Quenched free energy of a disordered hard-core gas on a chain

No two neighbouring sites of an infinite chain may both be occupied. A step adds a site, with weight u if occupied or v if empty. Steps are independently of type A with v = 2, B with v = 3 or C with v = 1, equally likely, and u = 1 throughout. Bound γ = lim ⟨ln Z⟩/N = −βf per step.

Bounds are rounded outwards (lower ones down, upper ones up), and the gaps between them come from the printed numbers.

The state is the last site, empty or occupied. From the old state (row) to the new (column), the transfer matrices are A = [2 1; 2 0], B = [3 1; 3 0] and C = [1 1; 1 0].

By Jensen, averaging Z itself bounds γ from above: (1/3)A + (1/3)B + (1/3)C = [2 1; 2 0] has the characteristic polynomial λ² − 2λ − 2 and top eigenvalue 1 + √3 ≈ 2.7321, so γ ≤ 1.0051. Multiplying each type's matrix by some c > 0 only adds ⟨ln c⟩ to γ, but can improve this annealed bound (Morita). Annealing shifts the types' frequencies to 0.333, 0.465 and 0.202, and c = (3, 2, 5) counters that. It gives [17 10; 17 0]/3, with eigenvalue (17 + √969)/6 ≈ 8.0215, and subtracting (1/3) ln 3 + (1/3) ln 2 + (1/3) ln 5 leaves γ ≤ 0.9484. Such weights on runs of 2 and 3 steps give 0.9478058 and 0.9478010. From below, ln Z is convex in the entries' logarithms, so each entry may be replaced by its geometric mean: [1.81712 1; 1.81712 0] has eigenvalue 2.5342, and γ ≥ 0.9298.

End the product of matrices with the column e = (4, 3), which doesn't change γ. A step M after the k steps W multiplies Z by a weighted mean of the ratios of WMe's components to We's, whatever came earlier. So the mean logarithms of the least and greatest ratio bound γ.
k = 0: Ae = (11, 8): 8/3 to 11/4; Be = (15, 12): 15/4 to 4; Ce = (7, 4): 4/3 to 7/4. So (1/3) ln(8/3) + (1/3) ln(15/4) + (1/3) ln(4/3) ≤ γ ≤ (1/3) ln(11/4) + (1/3) ln 4 + (1/3) ln(7/4), or 0.863 ≤ γ ≤ 0.986.
k = 1: AAe = (30, 22): 30/11 to 11/4; ABe = (42, 30): 15/4 to 42/11; ACe = (18, 14): 18/11 to 7/4; BAe = (41, 33): 41/15 to 11/4; BBe = (57, 45): 15/4 to 19/5; BCe = (25, 21): 5/3 to 7/4; CAe = (19, 11): 19/7 to 11/4; CBe = (27, 15): 15/4 to 27/7; CCe = (11, 7): 11/7 to 7/4. So 0.936 ≤ γ ≤ 0.971.
k = 2: AAAe = (82, 60): 30/11 to 41/15; AABe = (114, 84): 19/5 to 42/11; AACe = (50, 36): 18/11 to 5/3; ABAe = (115, 82): 41/15 to 115/42; ABBe = (159, 114): 53/14 to 19/5; ABCe = (71, 50): 5/3 to 71/42; ACAe = (49, 38): 19/7 to 49/18; ACBe = (69, 54): 23/6 to 27/7; ACCe = (29, 22): 11/7 to 29/18; BAAe = (112, 90): 30/11 to 112/41; BABe = (156, 126): 156/41 to 42/11; BACe = (68, 54): 18/11 to 68/41; BBAe = (156, 123): 41/15 to 52/19; BBBe = (216, 171): 72/19 to 19/5; BBCe = (96, 75): 5/3 to 32/19; BCAe = (68, 57): 19/7 to 68/25; BCBe = (96, 81): 96/25 to 27/7; BCCe = (40, 33): 11/7 to 8/5; CAAe = (52, 30): 30/11 to 52/19; CABe = (72, 42): 72/19 to 42/11; CACe = (32, 18): 18/11 to 32/19; CBAe = (74, 41): 41/15 to 74/27; CBBe = (102, 57): 34/9 to 19/5; CBCe = (46, 25): 5/3 to 46/27; CCAe = (30, 19): 19/7 to 30/11; CCBe = (42, 27): 42/11 to 27/7; CCCe = (18, 11): 11/7 to 18/11. So 0.9412 ≤ γ ≤ 0.9510.

Gaps are relative to the plain annealed bound's excess over the last row's midpoint, 0.0573.
k | sequences | γ ≥ | γ ≤ | gap | time
2 | 27 | 0.9412 | 0.9510 | 17% | <0.01 s
3 | 81 | 0.9469 | 0.9497 | 4.9% | <0.01 s
4 | 243 | 0.94728 | 0.94806 | 1.4% | <0.01 s
5 | 729 | 0.94773 | 0.94795 | 0.38% | <0.01 s
6 | 2,187 | 0.947759 | 0.947821 | 0.11% | <0.01 s
7 | 6,561 | 0.947794 | 0.947813 | 0.033% | 0.02 s
8 | 19,683 | 0.9477972 | 0.9478022 | 0.0087% | 0.06 s
10 | 177,147 | 0.94780028 | 0.94780068 | 0.00070% | 0.6 s

The periodic chain ABC = [11 9; 8 6] grows at 0.9511 per step, above γ. Long pure stretches, with eigenvalues 1 + √3, (3 + √21)/2 and (1 + √5)/2, give 0.9397, below γ.